Building the Kantorovich potential of three electrons on 10 sites of a triangular lattice

A finite lattice model has three electrons, at most two per site. Along two unit vectors at 60°, the sites are A (1,0), B (2,0), C (3,0), D (0,1), E (1,1), F (2,1), G (0,2), H (1,2), J (2,2), K (1,3):

   A B C
  D E F
   G H J
      K

The Coulomb pair energy 100/r is rounded to w = 100, 58, 50, 38, 33 at squared distances r² = 1, 3, 4, 7, 9. A pair on one site has w = 150. The mean occupations are ρ = A 0.6, B 0.2, C 0.2, D 0.8, E 0.2, F 0.2, G 0.2, H 0.2, J 0.2, K 0.2. A plan is a mixture of configurations (lists of occupied sites) with these means, and V is the least mean repulsion of any plan. No quantum state with these occupations has less.

The pair energies are
    A   B   C   D   E   F   G   H   J   K
A 150 100  50 100 100  58  58  50  38  33
B     150 100  58 100 100  50  58  50  38
C         150  38  58 100  38  50  58  38
D             150 100  50 100  58  38  38
E                 150 100 100 100  58  50
F                     150  58 100 100  58
G                         150 100  50  58
H                             150 100 100
J                                 150 100
K                                     150

Given any potential u on the sites, call a configuration's repulsion minus its sum of u its net energy. If c is the lowest of the 210 net energies, averaging gives V ≥ c + Σ u_i ρ_i. Start from the Hartree potential Σ_j w_ij ρ_j, rounded: u = A 267, B 236, C 179, D 276, E 283, F 228, G 236, H 228, J 186, K 169. The lowest is BDH, with c = 174 − 236 − 276 − 228 = −566, so V ≥ −566 + 730 = 164.

If every lowest configuration has at most k electrons in a set S, but ρ(S) > k, raising u on S by δ gains δ(ρ(S) − k), until a fuller configuration ties. Each step scans many sets for an S with a large gain. It lists the configurations that are lowest, then one that ties with them soonest and its present net energy.
1. S = CJK has ρ = 0.6 but gets none from BDH. ADJ has 1 there, at 176 − 267 − 276 − 186 = −553, so δ = 13. Now u = (267, 236, 192, 276, 283, 228, 236, 228, 199, 182), c = −566, V ≥ 171.8.
2. S = CGK has ρ = 0.6 but gets none from ADJ, BDH. BDK has 1 there, at 134 − 236 − 276 − 182 = −560, so δ = 6. Now u = (267, 236, 198, 276, 283, 228, 242, 228, 199, 188), c = −566, V ≥ 175.4.
3. S = ACEFHK has ρ = 1.6 but gets 1 from ADJ, BDH, BDK. ADF has 2 there, at 208 − 267 − 276 − 228 = −563, so δ = 3. Now u = (270, 236, 201, 276, 286, 231, 242, 231, 199, 191), c = −569, V ≥ 177.2.
4. S = C has ρ = 0.2 but gets none from ADF, ADH, ADJ, AFG, BDH, BDK. ACG has 1 there, at 146 − 270 − 201 − 242 = −567, so δ = 2. Now u = (270, 236, 203, 276, 286, 231, 242, 231, 199, 191), c = −569, V ≥ 177.6.

The lowest configurations can now be mixed into ρ, and such a plan attains the bound:
probability | configuration | repulsion | sum of u
0.2 | ADH | 100 + 50 + 58 = 208 | 777
0.2 | ADJ | 100 + 38 + 38 = 176 | 745
0.2 | AFG | 58 + 58 + 58 = 174 | 743
0.2 | BDK | 58 + 38 + 38 = 134 | 703
0.2 | CDE | 38 + 58 + 100 = 196 | 765
Hence V = 0.2·208 + 0.2·176 + 0.2·174 + 0.2·134 + 0.2·196 = 177.6, which is 187.44 below the mean field, ½Σ_ij w_ij ρ_i ρ_j = 365.04. Relative to that 187.44, the gap was 7.3% initially, 3.1% after step 1, 1.2% after step 2 and 0.21% after step 3.

A state with this density exceeds V by its mean net energy above c. The next configurations are ADK (3 above), AGJ (4 above), BDJ (4 above), DEJ (4 above), DEK (4 above) and AEK (5 above), which ties with one other. So any state with this density, quantum or classical, whose repulsion is at most 177.9 has at least 90% of its probability on the eight lowest ones.